A donor off centre in a square quantum well in a magnetic field

An electron between hard walls at z = 0 and 0.5 has H = ½(p + A)² − 1/r, with r measured from z = 0.1875 on the axis, and A = (−y, x), in effective atomic units. In the continuum, enclose E, the lowest level with L_z = 0, measured from 2π² + 1.

Bounds are rounded outwards (lower ones down, upper ones up), with the costs Δ rounded down, and θ and the lowest K up. Percentages come from the printed bounds, and the one after “at most” is rounded up.

With ρ the distance in the plane, 1/r ≤ 1/ρ, and dropping the diamagnetic term gives the two-dimensional level n = 1/2, E ≥ −2 − 1, the last term being B(L_z − 1)/2.

Subband n is sin(nπz/0.5). The next six subbands, 2, 3, 4, 5, 6 and 7, cost 3, 8, 15, 24, 35 and 48 times 2π² more than the lowest, or at least Δ = 59.2, 157, 296, 473, 690 and 947. Hydrogen's ground state and the diamagnetic inequality give ⟨1/r⟩ ≤ √(2⟨K⟩) for the whole kinetic energy K. The ratio of that bound to K's excess over the threshold falls as K grows. So in the higher subbands it is greatest at their lowest K, about 80, where it's √160/59.2 ≤ θ = 0.22. So 0.78Δ is left after the attraction. Let V(ρ) be the elements of 1/r from the lowest subband, with V₁ the diagonal one. Keeping that subband alone, the planar well of depth V₁ bounds E from above. Completing a square with each higher subband's remaining cost gives the deeper well W = V₁ + ΣV²/(0.78Δ), which bounds it from below. The table shows three of the V. Its W sums five, unrounded, and charges the rest of the variance to the sixth Δ.
ρ | 1/ρ | V₁ | V to 2 | V to 3 | V to 4 | variance of 1/r | W | 0.87/ρ + 0.21 + 0.5ρ²
0.02 | 50.0 | 17.4 | 7.5 | −4.6 | −7.1 | 170 | 19.1 | 43.7
0.03 | 33.3 | 14.8 | 5.6 | −3.5 | −4.8 | 78 | 15.7 | 29.2
0.05 | 20.0 | 11.5 | 3.5 | −2.3 | −2.4 | 25 | 11.9 | 17.6
0.08 | 12.5 | 8.80 | 2.0 | −1.4 | −1.0 | 7.1 | 8.90 | 11.1
0.1 | 10.0 | 7.60 | 1.5 | −1.0 | −0.62 | 3.6 | 7.65 | 8.92
0.2 | 5.00 | 4.49 | 0.40 | −0.31 | −0.069 | 0.26 | 4.49 | 4.58
0.3 | 3.33 | 3.15 | 0.15 | −0.12 | −0.0099 | 0.039 | 3.15 | 3.16
0.5 | 2.00 | 1.96 | 0.040 | −0.033 | 7.2e-4 | 0.0027 | 1.96 | 2.08
0.9 | 1.11 | 1.10 | 0.0074 | −0.0062 | 4.4e-4 | 9.5e-5 | 1.10 | 1.58
1 | 1.00 | 0.994 | 0.0054 | −0.0046 | 3.4e-4 | 5.1e-5 | 0.994 | 1.58
The last column is proved to exceed W, so E ≥ −1 − 0.21 − 0.87²/(2·0.5²) ≥ −2.73. The mean squared separation along z is 0.25·(19/192 − 0.5/π²) ≈ 0.01207, so far out V₁ ≈ 1/ρ − 0.00604/ρ³.

Fine staircases put V₁'s level between −2.1149 and −2.1093, so E ≤ −2.1093. All the V² add up to the variance of 1/r in the lowest subband, so W's sum can stop after a few terms, with the remainder charged to the next Δ:
terms | next Δ | lower | gap/binding | seconds
0 | 59.2 | −2.1550 | 2.2% | 0.6
1 | 157 | −2.1379 | 1.4% | 0.5
2 | 296 | −2.1341 | 1.2% | 0.6
3 | 473 | −2.1332 | 1.1% | 0.6
5 | 947 | −2.1325 | 1.1% | 0.6
So one subband misses at most 1.1% of the binding energy, which is taken at the upper bound. The staircases' own error is 24% of the last gap.

The one-subband state has ⟨ρ⟩ ≈ 0.557 and ⟨V₁⟩ ≈ 2.66, and ⟨V²⟩/Δ is 0.58/59.2 ≈ 0.0098 for 2, 0.24/157 ≈ 0.0015 for 3, 0.39/296 ≈ 0.0013 for 4, 0.024/473 ≈ 5.1e-5 for 5 and 0.090/690 ≈ 1.3e-4 for 6 (uncertified).

Scaling the whole geometry, with each E measured from its own subband:
width | θ | lower | upper | gap/binding
0.15 | 0.064 | −2.51551 | −2.51072 | 0.19%
0.3 | 0.13 | −2.3166 | −2.3054 | 0.49%
0.4 | 0.18 | −2.2161 | −2.1994 | 0.76%
0.5 | 0.22 | −2.1325 | −2.1093 | 1.1%
0.6 | 0.26 | −2.0618 | −2.0310 | 1.5%